Entropy of a four-state model with exclusions up to second neighbours on the square lattice

Each site of the infinite square lattice is in one of the states a, b, c, d. Nearest neighbours must form one of the pairs aa, ab, ac, bd, and diagonal neighbours may not form the pairs aa or cc, in either order. All allowed configurations have weight 1. Bound κ = lim Z^(1/N), where Z sums these weights on a rectangle of N sites with free boundaries. The entropy per site is ln κ.

Bounds are rounded outwards (lower ones down, upper ones up). Gaps and percentages come from the printed numbers.

Let λₙ and μₙ be the growth factors of Z per row on an open strip and on a cylinder, with rows of n sites. Building Z column by column instead uses a matrix S that is symmetric, because the weights are mirror symmetric. Rayleigh's principle for S, with half of a strip as trial vector, gives κ^(n−m) ≥ λₙ/λₘ for odd m < n, and tr Sⁿ gives κⁿ ≤ μₙ for even n (Calkin–Wilf).

Each growth factor is the top eigenvalue of a transfer matrix T. Rows equivalent under spatial symmetry form one class, as do those joined by a slash, which continue alike. Entry (i, j) sums the weights of all rows of class j that can follow one of class i. Rows that are forbidden, or that nothing can follow, are left out.

Strip of 1, on a, b, c, d: T = [1 1 1 0; 1 0 0 1; 1 0 0 0; 0 1 0 0] has the characteristic factor x⁴ − x³ − 3x² + x + 1, so λ₁ ≈ 2.0953.
Strip of 2, on ab, bd: T = [0 1; 1 1], so λ₂ = (1 + √5)/2 ≈ 1.6180. Closing it changes nothing, so μ₂ = λ₂.
Strip of 3, on aba/abd, bab, bdb, dbd: T = [0 0 1 0; 0 0 0 1; 3 0 0 1; 0 1 1 0] has the characteristic factor x⁴ − 5x² + 3, so λ₃ ≈ 2.0743.
Strip of 4, on abab/babd, abdb, bdbd: T = [0 0 1; 0 1 1; 2 1 1] has the characteristic factor x³ − 2x² − 2x + 2, so λ₄ ≈ 2.4812.
Cylinder of 4, on abab, abdb, bdbd: T = [0 0 1; 0 0 1; 1 2 1] has the characteristic factor x² − x − 3, so μ₄ = (1 + √13)/2 ≈ 2.3028.

Each eigenvalue lies between a Rayleigh quotient and the largest ratio (Tv)ᵢ/vᵢ of a positive vector (Collatz–Wielandt), and what follows uses those enclosures unrounded, or the exact values. The table takes the best m, and gives the least gap so far in ln κ over the entropy, Δ ≈ 0.204 per site.
n | m | κ ≥ | κ ≤ | gap/Δ | time
2 | 1 | 0.7722 | 1.2721 | 245% | <0.01 s
3 | 1 | 0.9949 | – | 120% | <0.01 s
4 | 3 | 1.1961 | 1.2319 | 14% | <0.01 s
5 | 3 | 1.2202 | – | 4.7% | <0.01 s
6 | 3 | 1.2185 | 1.2272 | 2.8% | 0.03 s
7 | 5 | 1.2238 | – | 1.4% | 0.03 s
8 | 5 | 1.22329 | 1.22625 | 0.98% | 2 s
9 | 7 | 1.2252 | – | 0.42% | 1 s

Parity matters here: λ₃/λ₂ = 1.282 exceeds κ and μ₃ = 0. The trial vector may also weight the states a, b, c, d along each side of the strip: (1, 50, 0, 2) lifts √(λ₃/λ₁) from 0.9949 to 1.2232, and (1, 30, 1, 2) lifts √(λ₅/λ₃) from 1.22021 to 1.22592.

Altogether 1.22592 ≤ κ ≤ 1.22625, so 0.20369 ≤ ln κ ≤ 0.20397. Averaging each interaction independently, like Pauling, gives κ ≈ 4 × (7/16)² × 49/64 = 0.58618, whose logarithm lies 362% of Δ below the lower bound.